Rydberg blockade on a 26-site patch of the honeycomb lattice, at detuning Δ = 0

26 atoms sit on a triangular grid of spacing 1 (dots are empty):
   .   .   .   1   2
 .   .   3   4   .   5
   .   6   .   7   8
 9   .  10  11   .  12
  13  14   .  15  16
 .   .  17  18   .  19
  20  21   .  22  23
 .   .  24  25   .   .
   .  26   .   .   .
A radius of 2.3 blockades 105 pairs. No such pair may be doubly excited. In units of half the Rabi frequency, H = −Σ σˣᵢ − Δk on the allowed configurations, where k counts excited atoms and Δ = 0. Bound the lowest energy E₀.

Bounds, including those on Hψ/ψ, ⟨k⟩ and the cliques' levels, are rounded outwards (lower ones down, upper ones up). Widths come from the printed bounds.

Keeping the blockade only inside the cliques {1,2,4,5,7,8}, {3,6,10,11}, {9}, {12}, {13,14,17,20,21}, {15,16,18,19,22,23}, {24,25,26} enlarges the space, which can only lower the energy. Each clique is then a superatom whose drive grows as √size, with lowest level −√6 > −2.45, −√5 > −2.237, −√4 = −2, −√3 > −1.733 and −√1 = −1, so E₀ ≥ −2×2.45 − 2.237 − 2 − 1.733 − 2×1 = −12.87.

Off-diagonal elements are ≤ 0, so E₀ ≥ min Hψ/ψ for any ψ > 0 (Barta). The N(k) configurations with k excitations leave at most F(k) atoms free to be excited. Take ψ = 0.52ᵏ. Then Hψ/ψ (last column) is lowest for an excited set that leaves the most free:
k | N | such a set | its free atoms | F | −k/0.52 − 0.52F ≥
0 | 1 | {} | {1…26} | 26 | −13.52
1 | 26 | {9} | {1…5,7,8,11,12,15…26} | 21 | −12.85
2 | 220 | {2,3} | {9,12…26} | 16 | −12.17
3 | 741 | {2,3,9} | {12,15…26} | 13 | −12.53
4 | 978 | {2,3,9,12} | {17,18,20…26} | 9 | −12.38
5 | 412 | {2,3,9,12,23} | {17,20,21,24,26} | 5 | −12.22
6 | 43 | {2,3,9,12,17,23} | {26} | 1 | −12.06
7 | 1 | {2,3,9,12,17,23,26} | {} | 0 | −13.47
So this ψ gives E₀ ≥ −13.52. From above, ψ = 0.4ᵏ weights the rows by N×0.16ᵏ, mostly k = 0 (6.9%), k = 1 (28.7%), k = 2 (38.8%), k = 3 (20.9%) and k = 4 (4.4%). The unrounded weights give ⟨k⟩ ≥ 1.882, so E₀ ≤ −(2/0.4)⟨k⟩ ≤ −9.41.

Now let ψ be any function of k. Barta gives E₀ ≥ −12.41 if every ratio r(k) = ψ(k+1)/ψ(k) has F(k)r(k) ≤ 12.41 − k/r(k−1). Rounding each down:
  r(0) = 12.41/26 → 0.477
  r(1) = (12.41 − 1/0.477)/21 → 0.491
  r(2) = (12.41 − 2/0.491)/16 → 0.521
  r(3) = (12.41 − 3/0.521)/13 → 0.511
  r(4) = (12.41 − 4/0.511)/9 → 0.509
  r(5) = (12.41 − 5/0.509)/5 → 0.517
  r(6) = (12.41 − 6/0.517)/1 → 0.804
and finally 12.41 − 7/0.804 ≈ 3.7 ≥ 0. This is a tridiagonal eigenproblem with squared off-diagonals (k+1)F(k) = 26, 42, 48, 52, 45, 30, 7. Rayleigh's upper bound replaces F(k) by its mean (k+1)N(k+1)/N(k), giving 26, 2²×220/26 ≈ 33.8, 3²×741/220 ≈ 30.3, 4²×978/741 ≈ 21.1, 5²×412/978 ≈ 10.5, 6²×43/412 ≈ 3.76, 7²×1/43 ≈ 1.14.

Barta's and Rayleigh's bounds, each optimized separately, with parameters counted after symmetry and widths relative to the 9.7347 that driving provably gains:
  ψ(k), from the two tridiagonal eigenvalues (7 parameters): [−12.4002, −9.4482], 30%
  a factor per excited atom (26 parameters, 0.2 s): [−11.6356, −9.6867], 20%
  × a function of k (32 parameters, 0.3 s): [−10.7287, −9.6999], 11%
  × a factor per free atom (56 parameters, 0.9 s): [−9.9184, −9.7328], 1.9%
  eigenvector (all 2422 configurations): [−9.7348, −9.7347]

Elsewhere ψ(k) gives [−5.22, −4.69] at Δ = −4, [−20.26, −15.10] at Δ = 2 and [−140.36, −140.05] at Δ = 20. For large Δ the ends approach −7Δ − 7/Δ and −7Δ − 1.14/Δ.